A lower bound on the ²P energy of Br³⁰⁺, starting from three moments of the distance between electrons

In Br³⁰⁺, N = 5 electrons move around a fixed nucleus of charge Z = 35. In atomic units their nonrelativistic Hamiltonian is H = Σ h_i + Σ 1/r_ij, with h = −½∇² − Z/r and the second sum over the 10 pairs. We bound E, the lowest energy with total spin S = 1/2, orbital angular momentum L = 1 and even parity, in the continuum and not just in a basis set. H conserves those and the z components of S and L, so we fix them all. States and levels of H always mean those of this sector. Working is shown rounded, but the final bounds have been verified in interval arithmetic from the exact integrals. Bounds on E are rounded outwards, and the windows between them come from the printed numbers. Some other working uses unrounded values, so its last digits may not match, and a number printed as zero may only be small.

Shells and pairs
The levels of h are −Z²/2n², which is −612.5 for the K shell (1s) and −153.125 for the L shell (2s and 2p). Call everything orthogonal to them external, or X. There h ≥ −Z²/18 = −68.1. The lowest occupation of the shells is K²L³, with a one-electron energy of −(11/8)Z² = −1684.375. Its only ²P term comes from the configuration 1s² 2s 2p².

The mean of any function of r₁₂ in a pair state is a combination of the direct and exchange radial integrals F^k and G^k of its k-th Legendre component. For Z = 1 these are:
integral | r₁₂ | 1/r₁₂ | 1/r₁₂²
F⁰(1s,1s) | 35/16 | 5/8 | 2/3
F⁰(1s,2s) | 1007/162 | 17/81 | 0.09007
G⁰(1s,2s) | −896/19683 | 16/729 | 512/10935
F⁰(1s,2p) | 2549/486 | 59/243 | 0.08833
G¹(1s,2p) | −896/2187 | 112/2187 | 256/3645
F⁰(2s,2s) | 2167/256 | 77/512 | 4/105
F⁰(2s,2p) | 2001/256 | 83/512 | 17/420
G¹(2s,2p) | −837/256 | 45/512 | 3/56
F⁰(2p,2p) | 1815/256 | 93/512 | 11/210
F²(2p,2p) | −165/256 | 45/512 | 2/21

They scale as 1/Z, Z and Z². Here are the pair states at Z = 35, with the mean number of pairs that the ²P term has in each.
pair | number | integrals | ⟨r₁₂⟩ | ⟨1/r₁₂⟩ | ⟨1/r₁₂²⟩
1s² ¹S | 1 | F⁰ | 0.06250 | 21.88 | 816.7
1s2s ¹S | 1/2 | F⁰ + G⁰ | 0.1763 | 8.114 | 167.7
1s2s ³S | 3/2 | F⁰ − G⁰ | 0.1789 | 6.578 | 52.98
1s2p ¹P° | 1 | F⁰ + (1/3)G¹ | 0.1460 | 9.095 | 136.9
1s2p ³P° | 3 | F⁰ − (1/3)G¹ | 0.1538 | 7.900 | 79.52
2s² ¹S | 0 | F⁰ | 0.2419 | 5.264 | 46.67
2s2p ¹P° | 3/2 | F⁰ + (1/3)G¹ | 0.1922 | 6.699 | 71.46
2s2p ³P° | 1/2 | F⁰ − (1/3)G¹ | 0.2545 | 4.648 | 27.71
2p² ¹S | 0 | F⁰ + (2/5)F² | 0.1952 | 7.588 | 110.8
2p² ³P | 1 | F⁰ − (1/5)F² | 0.2062 | 5.742 | 40.83
2p² ¹D | 0 | F⁰ + (1/25)F² | 0.2018 | 6.480 | 68.83
The pairs 2s² ¹S and 2p² ¹S have the same symmetry. The element between them, −G¹(2s,2p)/√3, is 0.05393 for r₁₂ and −1.776 for 1/r₁₂.

The upper bound
Summed over the pairs, the repulsion is 21.88 + (1/2)·8.114 + (3/2)·6.578 + 9.095 + 3·7.900 + (3/2)·6.699 + (1/2)·4.648 + 5.742 = 86.7, so the hydrogenic state has the energy −1597.7. With Z − q in place of Z in its orbitals, it has −(11/8)(Z² − q²) + 2.477(Z − q). That is least at q = 0.901, and gives E ≤ −1598.7. Hydrogenic orbitals with the separate charges 34.6 for 1s, 33.5 for 2s and 32.8 for 2p, made orthogonal in order of n, give E ≤ −1599.5.

A first lower bound
Bazley's inequality says that 1/r₁₂ ≥ Π(Π r₁₂ Π)⁻¹Π for any projector Π on pair states. For each pair we may choose Π according to where the other electrons are, since that commutes with everything that acts on the pair. Take Π to project on the KK, KL or LL pair states, whichever makes the number of K electrons 2. The resulting Hamiltonian conserves the occupation of the shells. With two K electrons, each pair within the K and L shells keeps a repulsion of 1/⟨r₁₂⟩. The exception is 2s² ¹S with 2p² ¹S, whose 2 × 2 matrix has to be inverted. That gives them 4.406 and 5.459, with −1.217 between them. All other pairs keep nothing.

In K²L³ the repulsion kept is 16.00 + (1/2)·5.672 + (3/2)·5.590 + 6.852 + 3·6.504 + (3/2)·5.203 + (1/2)·3.930 + 4.848 = 68.2, which gives an energy of −1616.2. In K²L²X, the K and L electrons must have spin 0 or 1. Of such terms, 1s² 2s² with 1s² 2p² ¹S keeps the least repulsion, 16.00 + 5.672 + 3·5.590 + 4.406 = 42.8 in 1s² 2s², likewise 47.8 in 1s² 2p², and −1.2 between them. The lower eigenvalue of that matrix is 42.6. In the same way, each other occupation that occurs in the sector has a floor under its energy.
occupation | one-electron energy ≥ | lowest term | repulsion kept | floor
K²L²X | −1599.3 | 1s² 2s² with 1s² 2p² ¹S | 42.6 | −1556.7
K²LX² | −1514.2 | 1s² 2s ²S | 27.2 | −1487.0
KL⁴ | −1225.0 | – | 0 | −1225.0
KL³X | −1139.9 | – | 0 | −1139.9
KL²X² | −1054.9 | – | 0 | −1054.9
L⁵ | −765.6 | – | 0 | −765.6
L⁴X | −680.6 | – | 0 | −680.6
L³X² | −595.5 | – | 0 | −595.5
Of the remaining occupations that symmetry doesn't rule out, K²X³ has the lowest floor, −1413.2.
Every floor is higher, so E ≥ −1616.2.

Spending the spare energy
The other occupations have energy to spare, and we can trade it for more repulsion in the lowest one. Write V = 1/r₁₂, W = Π(Π r₁₂ Π)⁻¹Π and Q = 1 − Π. Bazley's inequality loses Δ = ΠVΠ − W. For any operator Y, expanding (1 − r₁₂Y)†V(1 − r₁₂Y) ≥ 0 gives V ≥ Y + Y† − Y†r₁₂Y. With Y = (1 − τ)W + τVΠ, that is V ≥ ΠVΠ − (1 − τ)²Δ + τ(QVΠ + ΠVQ). The last term takes the pair out of Π, and we remove it by completing a square with any κ > 0:
V ≥ ΠVΠ − (1 − τ)²Δ − τ²σ²/κ − κQ, where σ² = ΠV²Π − (ΠVΠ)².
The best τ is Δκ/(Δκ + σ²), which recovers τΔ. In return, a pair that is outside Π now attracts with strength κ. We use this only where the other electrons' shells are those of K²L³ less a pair in Π, with its own κ and τ for KK, KL and LL pairs, and keep Bazley's inequality elsewhere.

For example, 1s2p ³P° has Δ = 7.900 − 1/0.1538 = 1.40 and σ² = 79.52 − 7.900² = 17.1. For small κ a class of pairs recovers about κΔ²/σ². Q can be divided as well. Let a pair with both electrons external pay κ′ in place of κ. If σ′² is the share of σ² that comes from such states, then σ²/κ becomes (σ² − σ′²)/κ + σ′²/κ′. Finding σ′² takes further exact integrals, beyond the three moments. Summed over the pairs:
pairs | Δ | σ² | σ′² | Δ²/σ²
KK | 5.88 | 338 | 235 | 0.10
KL | 9.14 | 171 | 63.3 | 0.49
LL | 3.50 | 50.8 | 29.0 | 0.24

Each other occupation pays for every pair whose removal leaves the same shells as removing a pair from K²L³. Its spare energy, the height of its floor above −1616.2, has to cover both that payment and the gain in the bound.
occupation | spare energy | payment
K²L²X | 59.4 | 2κ_KL + 2κ_LL
K²LX² | 129.2 | κ′_LL
KL⁴ | 391.2 | 4κ_KK + 6κ_KL
KL³X | 476.2 | κ_KK + 3κ_KL
KL²X² | 561.3 | κ′_KL
L⁵ | 850.5 | 10κ_KK
L⁴X | 935.6 | 4κ_KK
L³X² | 1021 | κ′_KK

The occupation with the least to spare for each payment is K²L²X. A unit of its spare energy buys at first 0.49/2 = 0.24 from KL pairs or 0.24/2 = 0.12 from LL pairs, if κ′ = κ. It pays nothing for KK pairs, so only the other occupations limit κ_KK. We optimize the prices in several forms, to two digits, and note which occupation has the least left over.
form | κ_KK | κ_KL | κ_LL | κ′_KK | κ′_KL | κ′_LL | least left over | gain
all equal | 13 | 13 | 13 | 13 | 13 | 13 | K²L²X | 6.5
only KK pairs | 84 | 0 | 0 | 84 | 0 | 0 | L⁵ | 3.5
only KK and KL pairs | 58 | 25 | 0 | 58 | 25 | 0 | KL⁴ | 8.2
only KK and LL pairs | 84 | 0 | 26 | 84 | 0 | 26 | K²L²X | 5.7
κ′ = κ in each class | 70 | 17 | 8 | 70 | 17 | 8 | KL⁴ | 8.8
all free | 70 | 16 | 7.3 | 1000 | 540 | 110 | K²L²X | 11.6

The proof
KK pairs: σ²/κ is 103/70 + 235/1000 = 1.71, so take τ = 0.77 ≈ 5.88/(5.88 + 1.71). The loss is 0.23²·5.88 + 0.77²·1.71 = 1.33.
KL pairs: σ²/κ is 108/16 + 63.3/540 = 6.85, so take τ = 0.57 ≈ 9.14/(9.14 + 6.85). The loss is 0.43²·9.14 + 0.57²·6.85 = 3.91.
LL pairs: σ²/κ is 21.8/7.3 + 29.0/110 = 3.25, so take τ = 0.52 ≈ 3.50/(3.50 + 3.25). The loss is 0.48²·3.50 + 0.52²·3.25 = 1.68.
So K²L³ keeps a repulsion of 86.7 − 6.9 = 79.8, for an energy of −1604.6. After paying, the lowest other floors are −1556.7 − 2·16 − 2·7.3 = −1603.3 for K²L²X, −1225.0 − 4·70 − 6·16 = −1601.0 for KL⁴ and −1487.0 − 110 = −1597.0 for K²LX².

Result
−1604.6 ≤ E ≤ −1599.5. The window of 5.1 is 5.9% of the hydrogenic state's repulsion, where Bazley's inequality alone left 16.7.